A correlation in the three-level solid-on-solid model on the kagome lattice

The infinite kagome lattice has sites A, B and C in each cell (x,y). The bonds are A–B, A–B(−1,0), A–C, A–C(0,−1), B–C, B–C(1,−1) and their translates, where a bare letter means cell 0. Each site has a height h = 0 to 2, with steps gᵢⱼ = |hᵢ − hⱼ|, and eᵢ is 1 at either wall (h = 0 or 2) and 0 between them. The Boltzmann weight has a factor (1/2)^gᵢⱼ for each bond and (3/4)^eᵢ for each site. Bound ⟨gᵢⱼ⟩ on sites B and C(1,−1), averaged over the lattice's symmetries, in any periodic Gibbs state.

Bounds are rounded outwards (lower ones down, upper ones up), and the gaps between them come from the printed numbers.

Averaging over lattice symmetries and reflecting the heights keeps a state Gibbs. In a Gibbs state any finite set of free sites has Boltzmann probabilities given its boundary (the Dobrushin–Lanford–Ruelle equations), but the boundary's distribution is unknown. So any quantity's average lies between its least and greatest conditional mean, and terms that average to zero by symmetry may be added to it first. The tables give these conditional means, with one boundary state for each distinct row of means, and in each ⟨X⟩ is the wanted average.

Let site 0 = A be free, with the boundary 1 = B, 2 = B(−1,0), 3 = C, 4 = C(0,−1). Take X = (g₀₁ + g₀₂ + g₀₃ + g₀₄)/4, Y = e₀, V = (e₁ + e₂ + e₃ + e₄)/4 and W = (g₁₃ + g₂₄)/2. By symmetry ⟨Y⟩ = ⟨V⟩ and ⟨X⟩ = ⟨W⟩.
boundary | odds 0:1:2 | X | Y | V | W | X − (1/47)(Y − V) + (19/24)(X − W) | X + (17/5)(Y − V) + (3/28)(X − W)
0000 | 768:64:3 | 14/167 | 771/835 | 1 | 0 | 0.152 | −0.168
0001 | 192:64:3 | 0.391 | 195/259 | 3/4 | 1/2 | 0.305 | 0.389
0002 | 48:16:3 | 89/134 | 51/67 | 1 | 1 | 0.403 | −0.184
0011 | 48:64:3 | 121/230 | 51/115 | 1/2 | 1 | 0.152 | 0.283
0012 | 12:16:3 | 99/124 | 15/31 | 3/4 | 3/2 | 0.249 | −0.182
0022 | 3:4:3 | 1 | 3/5 | 1 | 2 | 0.217 | −0.467
0101 | 48:64:3 | 121/230 | 51/115 | 1/2 | 0 | 0.944 | 0.3903
0102 | 12:16:3 | 99/124 | 15/31 | 3/4 | 1/2 | 1.040 | −0.074
0111 | 12:64:3 | 115/316 | 15/79 | 1/4 | 1/2 | 0.257 | 0.145
0112 | 3:16:3 | 7/11 | 3/11 | 1/2 | 1 | 0.353 | −0.175
0202 | 3:4:3 | 1 | 3/5 | 1 | 0 | 1.800 | −0.253
1111 | 3:64:3 | 3/35 | 3/35 | 0 | 0 | 0.1517 | 0.386
X − (1/47)(Y − V) + (19/24)(X − W) is least at 1111, so ⟨X⟩ ≥ 0.1517. X + (17/5)(Y − V) + (3/28)(X − W) is greatest at 0101, so ⟨X⟩ ≤ 0.3903.

Let sites 0 = C(0,−1), 1 = B(−1,0) and 2 = A be free, with the boundary 3 = A(0,−1), 4 = B(0,−1), 5 = A(−1,0), 6 = C(−1,0), 7 = B, 8 = C. Take X = (g₀₁ + g₀₂ + g₁₂)/3, Y = (e₀ + e₁ + e₂)/3, V = (e₃ + e₄ + e₅ + e₆ + e₇ + e₈)/6 and W = (g₃₄ + g₅₆ + g₇₈)/3. By symmetry ⟨Y⟩ = ⟨V⟩ and ⟨X⟩ = ⟨W⟩.
boundary | X | Y | V | W | X + (1/70)(Y − V) + (5/36)(X − W) | X + (5/4)(Y − V) − (4/25)(X − W)
000000 | 0.181355 | 0.869492 | 1 | 0 | 0.20468 | −0.011
000001 | 0.2950 | 0.7443 | 5/6 | 1/3 | 0.288 | 0.190
000002 | 0.3414 | 0.7456 | 1 | 2/3 | 0.293 | 0.075
000011 | 0.4434 | 0.5807 | 2/3 | 0 | 0.504 | 0.265
000012 | 0.5108 | 0.5989 | 5/6 | 1/3 | 0.532 | 0.189
000022 | 0.686 | 0.646 | 1 | 0 | 0.776 | 0.134
000101 | 0.357 | 0.574 | 2/3 | 2/3 | 0.313 | 0.291
000102 | 0.405 | 0.580 | 5/6 | 1 | 0.319 | 0.184
000111 | 0.417091 | 0.410583 | 1/2 | 1/3 | 0.427 | 0.29192
000112 | 0.4827 | 0.4386 | 2/3 | 2/3 | 0.454 | 0.227
000122 | 0.6417 | 0.5065 | 5/6 | 1/3 | 0.680 | 0.184
000202 | 0.4533 | 0.5942 | 1 | 4/3 | 0.325 | 0.087
000211 | 0.4642 | 0.4281 | 2/3 | 2/3 | 0.433 | 0.198
000212 | 0.526 | 0.470 | 5/6 | 1 | 0.455 | 0.148
000222 | 0.6591 | 0.5615 | 1 | 2/3 | 0.652 | 0.112
001111 | 0.398 | 0.288 | 1/3 | 0 | 0.453 | 0.278
001112 | 0.463 | 0.327 | 1/2 | 1/3 | 0.479 | 0.226
001122 | 0.613 | 0.417 | 2/3 | 0 | 0.695 | 0.203
001212 | 0.5222 | 0.3866 | 2/3 | 2/3 | 0.498 | 0.195
010101 | 0.328 | 0.384 | 1/2 | 1 | 0.233 | 0.291
010102 | 180/479 | 0.4024 | 2/3 | 4/3 | 0.239 | 0.199
010111 | 0.3074 | 0.2533 | 1/3 | 2/3 | 0.256 | 0.265
010112 | 0.373 | 0.294 | 1/2 | 1 | 0.283 | 0.216
010202 | 0.4177 | 0.4356 | 5/6 | 5/3 | 0.239 | 0.120
010211 | 0.3563 | 0.2847 | 1/2 | 1 | 0.264 | 0.190
010212 | 0.4130 | 0.3467 | 2/3 | 4/3 | 0.281 | 0.160
011111 | 0.248 | 0.168 | 1/6 | 1/3 | 0.236 | 0.263
011112 | 0.3149 | 0.2176 | 1/3 | 2/3 | 0.264 | 0.227
020202 | 0.432 | 0.497 | 1 | 2 | 0.207 | 0.054
020211 | 36/91 | 0.3369 | 2/3 | 4/3 | 0.261 | 0.133
021111 | 0.2997 | 0.2095 | 1/3 | 2/3 | 0.247 | 0.204
111111 | 0.1787 | 0.1125 | 0 | 0 | 0.205 | 0.291
X + (1/70)(Y − V) + (5/36)(X − W) is least at 000000, so ⟨X⟩ ≥ 0.2046. X + (5/4)(Y − V) − (4/25)(X − W) is greatest at 000111, so ⟨X⟩ ≤ 0.2920.

Using every such identity gives a linear program for the boundary states' probabilities. Each row below adds one set of free sites, which replaces any that it contains. Gaps are relative to |⟨gᵢⱼ⟩ − 8/9|, the distance from random states, which is 0.626 at the last row's midpoint.
region added | unknowns | ⟨gᵢⱼ⟩ ≥ | ⟨gᵢⱼ⟩ ≤ | gap | time
each single site | 17 | 0.152 | 0.357 | 33% | <0.01 s
B(−1,0), A | 70 | 0.210 | 0.298 | 14% | 0.01 s
C(0,−1), B(−1,0), A | 76 | 0.210 | 0.284 | 12% | 0.01 s
A, B, A(1,0) | 272 | 0.228 | 0.280 | 8.3% | 0.09 s
A, C, B(−1,1), A(0,1) | 1,094 | 0.253 | 0.272 | 3.0% | 5 s
B(0,−1), C(0,−1), A(1,−1), A, B | 1,668 | 0.253 | 0.272 | 3.0% | 22 s
B(0,−1), C(0,−1), A(1,−1), C(1,−1), A, B | 1,146 | 0.253 | 0.272 | 3.0% | 6 s

In row 4, the range is [0.178, 0.686] from one region and its own symmetries alone, [0.179, 0.336] with identities between single sites and [0.228, 0.281] with those between pairs. The largest shifts, in total variation, that each neighbour alone can cause in a site's distribution sum to as much as 4×279/670 ≈ 1.67, so Dobrushin's criterion does not apply. With the weight (1/2)^(gᵢⱼ) changed to w^(gᵢⱼ), row 4 gives [0.005, 0.328] at w = 1/5, [0.046, 0.293] at w = 1/3, [0.486, 0.533] at w = 2/3 and [0.658, 0.679] at w = 4/5.